Planar squeezing of a spin 20: bounds from sums of squares

How closely can a spin have both S_x = 18 and S_y = 0? The mean of (S_x − 18)² + 4 S_y² is that of H + 324. On the 41 states of S = 20, with [S_x, S_y] = iS_z,
H = S_x² + 4 S_y² − 36 S_x.
Bound the lowest eigenvalue E.

Bounds are rounded outwards (lower ones down, upper ones up). Gaps and percentages come from the printed numbers, unless stated otherwise.

A coherent state along the unit vector n has ⟨S_x²⟩ = 390 n_x² + 10, so ⟨H⟩ = 390 n_x² + 1560 n_y² − 720 n_x + 50. At n = (√0.8556, 0, 0.38), E ≤ −282.3. At the unrounded minimum the curvatures of ⟨H⟩/S are 5.769 and 156.0, so harmonic fluctuations would lower its −282.31 by (√156.0 − √5.769)²/4, to −307.75 (uncertified). With m the projection on the unrounded best n, the states m = 19 and 18 lie 80.9 and 159 above m = 20, and |⟨20|H|18⟩| ≈ 53.8. Mixing m ≥ 18 gives E ≤ −298.77, m ≥ 16 gives E ≤ −304.15, m ≥ 12 gives E ≤ −308.37 and m ≥ 4 gives E ≤ −312.34.

Berezin–Lieb. H is an integral over coherent-state projectors, which resolve the identity, of a function found by S_x → 21 n_x and S_x² → 21·21.5 n_x² − 10.5. So E is at least that function's minimum on the sphere. The function is 451.5 n_x² + 1806 n_y² − 756 n_x − 52.5. Completing squares, E ≥ −52.5 − 378²/451.5 ≥ −369.0.

Real squares. No multiple of the Casimir S_x² + S_y² + S_z² = 420 is needed. Completing each square, E ≥ 0 − 18² ≥ −324.0. Equality would need the sharp values S_x = 18 and S_y = 0, against ΔS_y ΔS_z ≥ |⟨S_x⟩|/2 = 9.

Complex squares are positive too, and bring in the commutators:
A = 1.01 S_x − 17.9, A†A = 1.0201 S_x² − 36.158 S_x + 320.41,
B = 0.01 S_z − 0.2 iS_y, B†B = 0.04 S_y² + 0.0001 S_z² − 0.002 S_x.
With 0.01 times the Casimir,
H + 4.2 = 1.01 S_x² + 4.01 S_y² + 0.01 S_z² − 36 S_x = A†A/1.01 + B†B/0.01 + r S_y² − 17.9²/1.01,
where r = 4.01 − 0.2²/0.01 ≈ 0.010 > 0. So E ≥ −4.2 − 17.9²/1.01 ≥ −321.44.

Diagonalization gives E ≤ −313.1880, which is about 30.9 below the best coherent state's −282.31. Gaps are shares of that 30.9. The ground state's unrounded moments give ⟨A†A/1.01⟩ ≈ 5.3, ⟨B†B/0.01⟩ ≈ 2.9 and ⟨r S_y²⟩ ≈ 0.015. The harmonic estimate is too high by 18%. The best sums of squares of polynomials of degree d in the spin give these bounds, beside the (uncertified) moments of their dual solutions. Each row has its own certificate, which isn't printed, so d = 1 can beat the rounded squares above.
d | operators | E ≥ | gap | ⟨S_x²⟩ | ⟨S_y²⟩ | ⟨S_z²⟩ | ⟨S_x⟩ | time
1 | 4 | −321.0459 | 25% | 304.30 | 0.66 | 115.04 | 17.44 | 20 ms
2 | 9 | −313.2483 | 0.20% | 352.93 | 1.50 | 65.57 | 18.67 | 70 ms
3 | 16 | −313.1883 | 0.00097% | 353.84 | 1.50 | 64.66 | 18.70 | 0.2 s
exact | – | −313.1881 | – | 353.84 | 1.50 | 64.66 | 18.70 | –

For other spins, with the linear terms multiplied by S/20, the energy, that scale and each method's gap are below. The row S = 20 uses the figures above, and the others unrounded ones.
S | E ≤ | scale | Berezin–Lieb | real squares | d = 1 | d = 2
5 | −16.4 | 6.40 | 270% | 60% | 38% | 0.085%
10 | −74.6 | 14.4 | 210% | 44% | 29% | 0.11%
20 | −313.1 | 30.9 | 181% | 35% | 25% | 0.20%
40 | −1274.9 | 62.5 | 173% | 34% | 28% | 0.50%
80 | −5133.8 | 117 | 188% | 43% | 39% | 3.1%